E⊗e Jahn–Teller model with spin–orbit splitting: lowest level of a sector

A doublet (σz = ±1, σ₊ = σ₋† = |↑⟩⟨↓|) couples to the two circular components a and b of an untruncated vibration. In units of a's quantum,
H = a†a + b†b + σz + 1.5(aσ₊ + a†σ₋) + 1.5(b†σ₊ + bσ₋).
Enclose the lowest energy E among the states that H connects to |0,0,↑⟩ (no quanta in a, none in b).

Bounds are rounded outwards (lower ones down, upper ones up). Gaps, misses and percentage errors come from the printed numbers.

bσ₋ annihilates |0,0,↑⟩, and a†σ₋ and b†σ₊ alternately generate |0,0,↑⟩, |1,0,↓⟩, |1,1,↑⟩, |2,1,↓⟩, |2,2,↑⟩, …. In this chain d(n) = ⟨n|H|n⟩ and β(n) = ⟨n−1|H|n⟩², counting sites from 0.
|j,j,↑⟩: d(2j) = j + j + 1 = 2j + 1, β(2j) = 2.25j.
|j+1,j,↓⟩: d(2j+1) = (j+1) + j − 1 = 2j, β(2j+1) = 2.25(j+1).
Thus d = 1, 0, 3, 2, 5, 4, 7, 6, … and β = 0, 2.25, 2.25, 4.5, 4.5, 6.75, 6.75, 9, ….

For any weight q > 0, a link can lower the energy by at most qψ(n)² + (β/q)ψ(n−1)², by a completed square. So H ≥ diag R, with R(n) = d(n) − q(n) − β(n+1)/q(n+1) and q(0) = 0. The weights q(2j) = 2j and q(2j+1) = 0.75(j+1) give
R(2j) = 2j + 1 − 2j − 3 = −2,
R(2j+1) = 2j − 0.75(j+1) − 1.125 = 1.25j − 1.875.
So R = −2, −1.875, −2, −0.625, −2, … and E ≥ R(0) = −2.

Now keep sites 0 to 7 exact. For the tail, q(2j) = 1.25j and q(2j+1) = 1.25(j+1) give
R(2j) = 2j + 1 − 1.25j − 1.8 = 0.75j − 0.8,
R(2j+1) = 2j − 1.25(j+1) − 1.8 = 0.75j − 3.05.
Beyond site 7, R(n) ≥ R(9) = −0.05 ≥ x = −1.617, so there the pivots of H − x, eliminated inwards by p(n) = d(n) − x − β(n+1)/p(n+1), are at least q(n). From q(8) = 5, rounding down:
p(7): 7.617 − 9/5 → 5.817
p(6): 8.617 − 9/5.817 → 7.069
p(5): 5.617 − 6.75/7.069 → 4.662
p(4): 6.617 − 6.75/4.662 → 5.169
p(3): 3.617 − 4.5/5.169 → 2.746
p(2): 4.617 − 4.5/2.746 → 2.978
p(1): 1.617 − 2.25/2.978 → 0.861
p(0): 2.617 − 2.25/0.861 → 0.003
All are positive, so E ≥ −1.617. The state ψ = (29, −50, 25, −19, 8, −4, 2, −1) has Σψ² = 4412 and Σdψ² = 841 + 1875 + 722 + 320 + 64 + 28 + 6 = 3856, and the links subtract 2(1450√2.25 + 1250√2.25 + 475√4.5 + 152√4.5 + 32√6.75 + 8√6.75 + 2√9) ≥ 10979.9, so ⟨H⟩ ≤ (3856 − 10979.9)/4412 ≤ −1.614.

The coupling lowers the level by S = d(1) − E ≈ 1.62. Each row is a separate certificate, whose pivots keep more digits than the worked ones.
last site kept | lower (pivots) | upper (chain cut there) | gap/S | time
1 | −2.46 | −1.08 | 0.85 | 4 ms
2 | −2.30 (tail) | −1.43 | 0.54 | 2 ms
4 | −1.622 | −1.600 | 0.014 | 3 ms
6 | −1.61613 | −1.61523 | 5.6e-4 | 3 ms
9 | −1.6158535 | −1.6158502 | 2.0e-6 | 3 ms
11 | −1.615851871 | −1.615851837 | 2.1e-8 | 4 ms
(tail): set by the least R further out.

The bound −2 misses by 24% of S, of which 52% is ⟨R⟩ − R(0) and 48% the dropped squares. Uncertified, ⟨a†a⟩ ≈ 0.924, ⟨b†b⟩ ≈ 0.269 and ⟨σz⟩ ≈ −0.311.

Second-order perturbation theory about site 1 gives 0 − 2.25/1 − 2.25/3 ≈ −3.000, which is too low by 85% of S.

With the couplings scaled by λ, new round weights, and the miss and S taken from each row's upper bound:
λ | bound from the least R | E | its miss/S
0.25 | −0.2188 | [−0.1669, −0.1668] | 31%
0.5 | −0.750 | [−0.548, −0.547] | 37%
1.5 | −4.50 | [−3.08, −3.07] | 47%
2 | −6.000 | [−5.037, −5.036] | 19%
3 | −15.00 | [−10.65, −10.64] | 41%